Casimir bounds for spins 1 on a doubly bridged pair of tetrahedra

All 8 sites have spin s = 1. H = Σ J Sᵢ·Sⱼ over 14 bonds:
J = 4 on 1–2, 5–7, 6–7
J = 3 on 3–4, 5–6, 5–8, 6–8, 7–8
J = 2 on 1–3, 1–4, 2–3, 2–4, 3–6, 4–5
Bound E₀, the lowest of its 6561 energies, by splitting H into solvable pieces.

Bounds are rounded outwards (lower ones down, upper ones up). Gaps, the slack and its shares come from the printed numbers.

If H is a sum of pieces, E₀ is at least the sum of their lowest eigenvalues. S(A) sums the spins on the sites A, so S(A)² = Σ s(s+1) + 2Σ Sᵢ·Sⱼ. Two such spins of sizes a and b, coupled to c (written a ⊗ b → c), have S(A)·S(B) = [c(c+1) − a(a+1) − b(b+1)]/2. Images are under the 4 symmetries generated by (3 4)(5 6) and (1 2).

Minimizing each bond, E₀ ≥ −3×4×1×(1 + 1) − 6×2×1×(1 + 1) − 5×3×1×(1 + 1) = −78. That would need S₃·S(1,2,4,6) = −4×2 = −8, below its minimum −5.

A star is a site with some of its neighbours. A linear program shares the couplings among stars:
  1.5 S₅·S(4,6,7,8) ≥ −1.5×1×(4 + 1) = −7.5; likewise S₆·S(3,5,7,8)
  2 S₁·S(2,3,4) ≥ −2×1×(3 + 1) = −8; likewise S₂·S(1,3,4)
  0.5 S₅·S(4,7,8) ≥ −0.5×1×(3 + 1) = −2; likewise S₆·S(3,7,8)
  2 S₇·S(5,6,8) ≥ −2×1×(3 + 1) = −8
  S₈·S(5,6,7) ≥ −1×(3 + 1) = −4
  3 S₃·S₄ ≥ −3×1×(1 + 1) = −6
Pairs in several pieces get their full J: 2×2 = 4 on 1–2; 1.5 + 0.5 = 2 on 3–6; 2×1.5 = 3 on 5–6; 2 + 1.5 + 0.5 = 4 on 5–7; 1.5 + 1 + 0.5 = 3 on 5–8; 2 + 1 = 3 on 7–8 (and pairs equivalent by symmetry). So E₀ ≥ −2×7.5 − 2×8 − 2×2 − 8 − 4 − 6 = −53. No weights do better: ⟨Sᵢ·Sⱼ⟩ = −2 on 1–2, 3–4; −1 on 1–3, 1–4, 2–3, 2–4, 3–6, 4–5, 5–6, 7–8; −1.5 on 5–7, 5–8, 6–7, 6–8 obeys all such inequalities at this energy. But it makes S(1,2,3,4)² = 8 + 2×(−2×2 − 4×1) = −8, below its minimum 0.

Adding triangles and tetrahedra:
  S(1,2,3,4)² ≥ 0
  1.5 S(5,6,7,8)² ≥ 0
  0.5 S₃·S(4,6) ≥ −0.5×1×(2 + 1) = −1.5; likewise S₄·S(3,5)
  S₅·S(4,7) ≥ −1×(2 + 1) = −3; likewise S₆·S(3,7)
  2 S₁·S₂ ≥ −2×1×(1 + 1) = −4
  0.5 S₃·S₆ ≥ −0.5×1×(1 + 1) = −1; likewise S₄·S₅
Pairs in several pieces get their full J: 2×2 = 4 on 1–2; 2 + 2×0.5 = 3 on 3–4; 1 + 2×0.5 = 2 on 3–6; 3 + 1 = 4 on 5–7 (and pairs equivalent by symmetry). Subtract the squares' s(s+1) terms, 10×2 = 20. So E₀ ≥ −2×1.5 − 2×3 − 4 − 2×1 − 20 = −35. Bicliques such as S(1,2)·S(3,4) gain nothing.

S(A)², S(B)² and S(A)·S(B) commute, so mixed pieces are solvable too, bonded or not:
  0.4 S₅·S(4,6,7,8) + 0.1 S(4,6,7,8)² is least at 1 ⊗ 2 → 1: 0.4×(−3) + 0.1×6 = −0.6 [2 images]
  2 S(1,2)·S(3,4) + 2 S(1,2)² + 0.4 S(3,4)² is least at 0 ⊗ 0 → 0: 2×0 + 2×0 + 0.4×0 = 0
  −0.2 S₃·S(5,7,8) + 0.1 S(5,7,8)² is least at 1 ⊗ 1 → 2: −0.2×1 + 0.1×2 = 0 [2 images]
  2.2 S₈·S(5,6,7) + 1.6 S(5,6,7)² is least at 1 ⊗ 1 → 0: 2.2×(−2) + 1.6×2 = −1.2
  1.1 S₃·S(4,6) + 0.25 S(4,6)² is least at 1 ⊗ 2 → 1: 1.1×(−3) + 0.25×6 = −1.8 [2 images]
  −0.5 S₅·S(3,6) + 0.25 S(3,6)² is least at 1 ⊗ 1 → 2: −0.5×1 + 0.25×2 = 0 [2 images]
Pairs in several pieces get their full J: 2×1.1 + 0.8 = 3 on 3–4; 0.5 + 0.2 − 0.2 − 0.5 = 0 on 3–5; 1.1 + 0.5 + 0.4 = 2 on 3–6; 0.2 − 0.2 = 0 on 3–7, 3–8; 3.2 + 2×0.4 − 2×0.5 = 3 on 5–6; 3.2 + 0.4 + 2×0.2 = 4 on 5–7; 2.2 + 0.4 + 2×0.2 = 3 on 5–8; 2.2 + 4×0.2 = 3 on 7–8 (and pairs equivalent by symmetry). Subtract the squares' s(s+1) terms, 13×2 = 26. So E₀ ≥ −2×0.6 − 1.2 − 2×1.8 − 26 = −32.

Any state's mean energy bounds E₀ from above. A collinear state with 2, 3, 5, 7 down frustrates 1–4, 2–3, 5–7, 6–8 and gives −2×4 − 4×3 − 4×2 + 2×2 + 3 + 4 = −17. In a coupled state Sᵢ acts as gᵢS(A) (projection theorem), with g = 1 at first. Joining A to B adds the energy K times the product S(A)·S(B), where K = Σ J gᵢgⱼ over the bonds between them:
  Align S(5,6) to 2: g = 1/2, inner bonds 3×1 = 3.
  Align S(7,8) to 2: g = 1/2, inner bonds 3×1 = 3.
  S₃ with S₄, 1 ⊗ 1 → 0: product (0 − 2 − 2)/2 = −2, K = 3, energy −6.
  S₁ with S₂, 1 ⊗ 1 → 0: product (0 − 2 − 2)/2 = −2, K = 4, energy −8.
  S(5,6) with S(7,8), 2 ⊗ 2 → 0: product (0 − 6 − 6)/2 = −6, K = 2×4×(1/2)×(1/2) + 2×3×(1/2)×(1/2) = 3.5, energy −21.
So E₀ ≤ 2×3 − 6 − 8 − 21 = −29, with S = 0.

method | certified E₀ | relative gap to −29.615
14 bonds | ≥ −78.000 | 163%
+ 60 stars | ≥ −53.000 | 79%
+ 10 triangles and tetrahedra | ≥ −35.000 | 18%
+ 7 bicliques | ≥ −35.000 | 18%
10 pieces as above | ≥ −32.000 | 8.1%
SDP, ⟨O†O⟩ ≥ 0 for O linear in the spins (14 moments, <0.1 s) | ≥ −34.643 | 17%
SDP, O quadratic (168 moments, 0.1 s) | ≥ −30.000 | 1.3%
collinear | ≤ −17.000 | 43%
coupled | ≤ −29.000 | 2.1%
diagonalization (blocks ≤ 280, <0.1 s) | −29.616 to −29.615 | 0

Uncertified ⟨Sᵢ·Sⱼ⟩, averaged over images, in the ground state (coupled state in brackets): −2.000 (−2.000) on 1–2, 0.000 (0.000) on 1–3, −1.929 (−2.000) on 3–4, −0.286 (0.000) on 3–6, 0.860 (1.000) on 5–6, −1.451 (−1.500) on 5–7, −1.440 (−1.500) on 5–8, 0.994 (1.000) on 7–8. The last split's slack, −29.615 + 32 = 2.385, divides among its pieces by how far their means in that state (from unrounded correlations) exceed their minima:
piece | mean | minimum | share with images
1.1 S₃·S(4,6) + 0.25 S(4,6)² | −1.277 | −1.8 | 44%
−0.5 S₅·S(3,6) + 0.25 S(3,6)² | 0.27 | 0 | 23%
−0.2 S₃·S(5,7,8) + 0.1 S(5,7,8)² | 0.18 | 0 | 15%
0.4 S₅·S(4,6,7,8) + 0.1 S(4,6,7,8)² | −0.463 | −0.6 | 11%
2.2 S₈·S(5,6,7) + 1.6 S(5,6,7)² | −1.08 | −1.2 | 5%
2 S(1,2)·S(3,4) + 2 S(1,2)² + 0.4 S(3,4)² | 0.057 | 0 | 2%

Diagonalization finds S = 0 for the ground state. It puts other total spins, led by 1, above −28.772, so at least 0.843 higher.